Bounds on the spin states of ions of spin 1/2 and 3/2 joined by a ligand at 90°

The cluster has six orbitals and eight electrons, with model parameters in eV:
- ion A: orbital d₁ at ε = −5; U = 8
- ligand L: orbitals x and y at ε = −6; U = 4, J = 1.2
- ion B: orbitals d₁, d₂ and d₃ at ε = −17; U = 8, J = 1
Each atom has Σ εᵢnᵢ + U Σ nᵢ↑nᵢ↓, plus Kanamori's (U − 5J/2)nᵢnⱼ − 2J Sᵢ·Sⱼ + J(c†ᵢ↑c†ᵢ↓cⱼ↓cⱼ↑ + h.c.) for each pair of its orbitals. The hopping −t Σσ (c†ᵢσ cⱼσ + h.c.) has t = 0.42 for A(d₁)–L(x), A(d₁)–L(y) and B(d₁)–L(y); t = −0.42 for B(d₁)–L(x).

E(S) is this finite model's lowest energy with total spin S, measured from −53 eV, the rounded minimum without hopping. Which spin is lowest, and how much of the Hilbert space does a proof need?

Bounds are rounded outwards (lower ones down, upper ones up, after a tiny safety margin that can shift even round values). Unless stated otherwise, differences and percentages come from the printed numbers, and those marked ≤ are rounded up.

Write n(s) for an atom with n electrons and spin s. The atomic multiplets used below are
- A: 0(0) at 0; 1(1/2) at −5; 2(0) at −2
- L: 2(1) at −11.6; 2(0) at −9.2 and −6.8; 3(1/2) at −12; 4(0) at −12
- B: 2(1) at −29; 3(3/2) at −36; 3(1/2) at −33; 4(1) at −33; 4(0) at −31

Sort the states of spin S into classes by the multiplet on each atom. If a state's parts have lengths xₖ, then ⟨H⟩ ≥ Σ fₖxₖ² − 2Σ τₖₗxₖxₗ, where fₖ is class k's atomic energy and τₖₗ, for l < k, is the norm of the hopping between two classes. So this comparison matrix's lowest eigenvalue bounds E(S) from below. H also conserves the parity of the electron count in each of {A(d₁), L(x), L(y), B(d₁)}, B(d₂) and B(d₃), so each parity sector can have its own matrix, and E(S) is at least the least of their bounds. Numerically a lowest state lies in (even, odd, odd) for S = 1 and 2. There the matrix has 12 classes for S = 1 and four classes for S = 2.

class | A L B | f | τ to earlier rows, S = 1 | τ to earlier rows, S = 2 | x² at the bound, S = 2 | true weight
1 | 1(1/2) 4(0) 3(3/2) | 0 | – | – | 0.931 | 0.931
2 | 1(1/2) 3(1/2) 4(1) | 3 | 0.594 to 1 | 0.594 to 1 | 0.034 | 0.034
3 | 1(1/2) 4(0) 3(1/2) | 3 | 0.594 to 2 | no such state | – | –
4 | 2(0) 3(1/2) 3(3/2) | 3 | 0.594 to 1 | 0.594 to 1 | 0.034 | 0.034
5 | 1(1/2) 3(1/2) 4(0) | 5 | 0.594 to 3 | no such state | – | –
6 | 2(0) 3(1/2) 3(1/2) | 6 | 0.594 to 3 | no such state | – | –
7 | 2(0) 2(1) 4(1) | 6.4 | 0.594 to 2, 0.343 to 4, 0.485 to 6 | 0.594 to 2, 0.594 to 4 | 0.001 | 0.001
8 | 0(0) 4(0) 4(1) | 8 | 0.840 to 2 | no such state | – | –
9 | 2(0) 2(1) 4(0) | 8.4 | 0.594 to 5, 0.594 to 6 | no such state | – | –
10 | 2(0) 2(0) 4(1) | 8.8 | 0.594 to 2, 0.485 to 4, 0.343 to 6 | no such state | – | –
11 | 2(0) 4(0) 2(1) | 10 | 0.686 to 4, 0.485 to 6 | no such state | – | –
12 | 2(0) 2(0) 4(1) | 11.2 | 0.594 to 2, 0.485 to 4, 0.343 to 6 | no such state | – | –

With their entries unrounded, the matrices' lowest eigenvalues are at least −0.24101 and −0.22618. Next, keep all states below a cut in f. Alone they give an upper bound. Keeping their coupling to the rest, whose own block is replaced by floors from its comparison matrix, gives a lower bound. For S = 2 the cuts keep 1, 9 and 12 of 15 states. The last row is a verified diagonalization, and the others took 0.2 s in all.

method | E(1) | E(2)
classes by charge alone | ≥ −0.3499 | ≥ −0.2273
classes by multiplet | ≥ −0.2466 | ≥ −0.2273
classes by multiplet and parity | ≥ −0.2411 | ≥ −0.2262
cut at 1 eV | [−0.242, 0.001] | [−0.227, 0.001]
cut at 6 eV | [−0.2251, −0.2191] | [−0.2262, −0.2191]
cut at 10 eV | [−0.2250, −0.2249] | [−0.2262, −0.2261]
all states | [−0.22492, −0.22491] | [−0.22618, −0.22617]

For S = 2 the multiplet bound in the sector shown is tight to 10⁻⁶ eV before rounding. The ground state is a quintet, as the same diagonalization puts the spins not shown at or above 2.277 eV, and the triplet is 1.25 to 1.27 meV higher. Given its upper bound, the rows down to the cut at 6 eV already exclude the other spin shown. Comparing the bounds by multiplet and parity with each other would wrongly favour S = 1.

With every hopping scaled, the bound by multiplet and parity and a numerical eigenvector give these brackets.

factor | E(1) | E(2) | width/|E(2)|
0.25 | [−0.01473, −0.01465] | [−0.01467, −0.01466] | ≤0.07%
0.5 | [−0.0592, −0.0581] | [−0.05821, −0.05820] | ≤0.02%
1.5 | [−0.556, −0.482] | [−0.48746, −0.48745] | ≤0.01%
2 | [−1.012, −0.810] | [−0.82246, −0.82245] | ≤0.01%